A waveguide of width 3 with two bulges

x | 0 | 3 | 6 | 7 | 9 | 12 | 16 | 22 | 26 | 29
ceiling | 3 | 5 | 3 | 6 | 6 | 4 | 3 | 2 | 2 | 3
floor | 0 | 0 | 0 | 0 | 0 | 0 | 0 | 0 | 0 | 0

Two hard walls run straight between these heights, and level beyond them. Bound the eigenvalues λₙ of −∇² below the continuum.

Bounds are rounded outwards (lower ones down, upper ones up), and all levels with the potential V are rounded down. Gaps and percentages come from the printed numbers.

The continuum's edge is π²/9 = 1.096623. A cross-section of width w costs at least V = π²/w², so the lowest level of −f″ + Vf is a lower bound. Trial states f(x) times the local transverse ground state instead see W = V + (π²(a² + ab + b²)/3 + (a − b)²/4)/w², where a and b are the floor's and ceiling's slopes. So every level of −f″ + Wf is an upper bound (Born–Huang).

x | w | a, b | Ww²
0 to 3 | 3 to 5 | 0, 2/3 | 31π²/27 + 1/9 = 11.44
3 to 6 | 5 to 3 | 0, −2/3 | 31π²/27 + 1/9 = 11.44
6 to 7 | 3 to 6 | 0, 3 | 4π² + 9/4 = 41.73
7 to 9 | 6 | 0, 0 | π² = 9.870
9 to 12 | 6 to 4 | 0, −2/3 | 31π²/27 + 1/9 = 11.44
12 to 16 | 4 to 3 | 0, −1/4 | 49π²/48 + 1/64 = 10.09
16 to 22 | 3 to 2 | 0, −1/6 | 109π²/108 + 1/144 = 9.968
22 to 26 | 2 | 0, 0 | π² = 9.870
26 to 29 | 2 to 3 | 0, 1/3 | 28π²/27 + 1/36 = 10.26

At the energy edge − κ², the solution that decays on the left starts with f′/f = κ. By Sturm, a level lies lower exactly if f has a node or ends with f′/f < −κ. In unit steps, integrate with each step's least V at κ = 0.84, and with its largest W at κ = 0.68. The integration carries unrounded values.

to x | w there | least V | f′/f | largest W | f′/f
1 | 11/3 | 0.734 | 0.654 | 1.271 | 0.773
2 | 13/3 | 0.526 | 0.481 | 0.851 | 0.567
3 | 5 | 0.395 | 0.328 | 0.609 | 0.345
4 | 13/3 | 0.395 | 0.250 | 0.609 | 0.237
5 | 11/3 | 0.526 | 0.306 | 0.851 | 0.360
6 | 3 | 0.734 | 0.482 | 1.271 | 0.685
7 | 6 | 0.274 | 0.240 | 4.636 | 1.965
8 | 6 | 0.274 | 0.095 | 0.274 | 0.480
9 | 6 | 0.274 | −0.025 | 0.274 | 0.045
10 | 16/3 | 0.274 | −0.150 | 0.402 | −0.197
11 | 14/3 | 0.347 | −0.230 | 0.525 | −0.390
12 | 4 | 0.453 | −0.218 | 0.715 | −0.503
13 | 15/4 | 0.617 | −0.010 | 0.718 | −0.825
14 | 7/2 | 0.702 | 0.275 | 0.824 | −2.893
15 | 13/4 | 0.806 | 0.515 | 0.955 | node
16 | 3 | 0.934 | 0.680 | 1.121 | –
17 | 17/6 | 1.097 | 0.808 | 1.242 | –
18 | 8/3 | 1.229 | 0.897 | 1.402 | –
19 | 5/2 | 1.388 | 0.984 | 1.595 | –
20 | 7/3 | 1.579 | 1.077 | 1.831 | –
21 | 13/6 | 1.813 | 1.181 | 2.123 | –
22 | 2 | 2.102 | 1.298 | 2.492 | –
23 | 2 | 2.467 | 1.433 | 2.467 | –
24 | 2 | 2.467 | 1.440 | 2.467 | –
25 | 2 | 2.467 | 1.441 | 2.467 | –
26 | 2 | 2.467 | 1.441 | 2.467 | –
27 | 7/3 | 1.813 | 1.213 | 2.566 | –
28 | 8/3 | 1.388 | 1.025 | 1.885 | –
29 | 3 | 1.097 | 0.872 | 1.443 | –

The first ends above −0.84 with no node, so no level is below 0.3910. The second has a node, so λ₁ ≤ 0.6343. These and finer steps give these levels, where with V only the first is a bound:

step | levels with V | with W
1 | 0.4062, 0.6087, 0.7777, 1.0176 | 0.6270, 0.9213, 1.0276
1/4 | 0.4427, 0.6650, 0.8277, 1.0765 | 0.5670, 0.8243, 0.9617
1/32 | 0.4549, 0.6846, 0.8442, 1.09317 | 0.5532, 0.7996, 0.9446

Cutting off a lead 1.5 widths down with a Robin wall of coefficient κ leaves a tail that costs at least its threshold minus κ². So λₙ is at least the smaller of that and the cut region's n-th level, which finite elements bound by Lehmann–Goerisch. The same functions, with tails that decay at the rate κ, give upper bounds. Binding is the edge minus the upper bound.

n | κ | lower | upper | binding/edge | gap/binding
1 | 0.7568 | 0.523613 | 0.523628 | 52.3% | 0.0026%
2 | 0.5908 | 0.747350 | 0.747384 | 31.8% | 0.0097%
3 | 0.4384 | 0.904337 | 0.904359 | 17.5% | 0.011%

Neumann cuts at x = 0 and 29 leave level 4 at or above 1.144, so exactly three levels lie below the edge. Of the binding energies of the first three, in steps of 1/32, V gives 112%, 118% and 131%, and W gives 95%, 85% and 79%. The stepped V also has one spurious level.